Energy bounds for the spin-1 transverse-field Ising chain with correlated random bonds

An infinite chain has spins Sₙ of length 1 (ħ = 1). A bond of type A adds −SˣₙSˣₙ₊₁ to H, and one of type B adds −0.5 SˣₙSˣₙ₊₁. Each site adds −1.5 Sᶻₙ. The letters form a Markov chain: A follows A with probability 2/3, and follows B with probability 1/2. Bound the ground-state energy per site, e.

Bounds are rounded outwards (lower ones down, upper ones up). Gaps come from the printed bounds.

A and B have frequencies 3/5 and 2/5. Share each term equally among the windows of three spins that hold it. H is the sum of the windows' operators, so e is at least the mean of their lowest levels.

bonds | frequency | operator | lowest level
AA | 2/5 | −0.5 Sˣ₁Sˣ₂ − 0.5 Sˣ₂Sˣ₃ − 0.5 Sᶻ₁ − 0.5 Sᶻ₂ − 0.5 Sᶻ₃ | −1.6619
AB | 1/5 | −0.5 Sˣ₁Sˣ₂ − 0.25 Sˣ₂Sˣ₃ − 0.5 Sᶻ₁ − 0.5 Sᶻ₂ − 0.5 Sᶻ₃ | −1.5903
BA | 1/5 | −0.25 Sˣ₁Sˣ₂ − 0.5 Sˣ₂Sˣ₃ − 0.5 Sᶻ₁ − 0.5 Sᶻ₂ − 0.5 Sᶻ₃ | −1.5903
BB | 1/5 | −0.25 Sˣ₁Sˣ₂ − 0.25 Sˣ₂Sˣ₃ − 0.5 Sᶻ₁ − 0.5 Sᶻ₂ − 0.5 Sᶻ₃ | −1.5335

So e ≥ −1.6076.

From above, cut the chain into blocks in symmetrized ground states, so that cut bonds average to zero. For example, open blocks have ground energies −3.087 for A, −3.021 for B, −6.294 for AAA, −6.214 for AAB, −6.203 for ABA, −6.134 for ABB, −6.136 for BAB and −6.065 for BBB. Cuts chosen from left to right, each after seeing the bonds of the longest allowed block and the next bond, give e ≤ −1.533 for blocks of up to 2 spins, −1.554 for 4, −1.561 for 6 and −1.564 for 8.

In the optimized lower bounds below, each window may pass to the next any operator on their common spins, which can beat the shares printed above. A gap is the distance to −1.564, as a fraction of |e| ≈ 1.564.

spins | words | equal shares | gap | optimized | gap | time
3 | 4 | −1.6076 | 2.8% | −1.589 | 1.6% | 0.1 s
4 | 8 | −1.598 | 2.2% | −1.578 | 0.90% | 0.7 s

Hence −1.578 ≤ e ≤ −1.564. The lower bound comes from the optimized windows of four spins in this table, by a separate certificate that is not printed. As an uncertified estimate, a matrix-product state on a typical sample of 1500 bonds has −1.571 per site.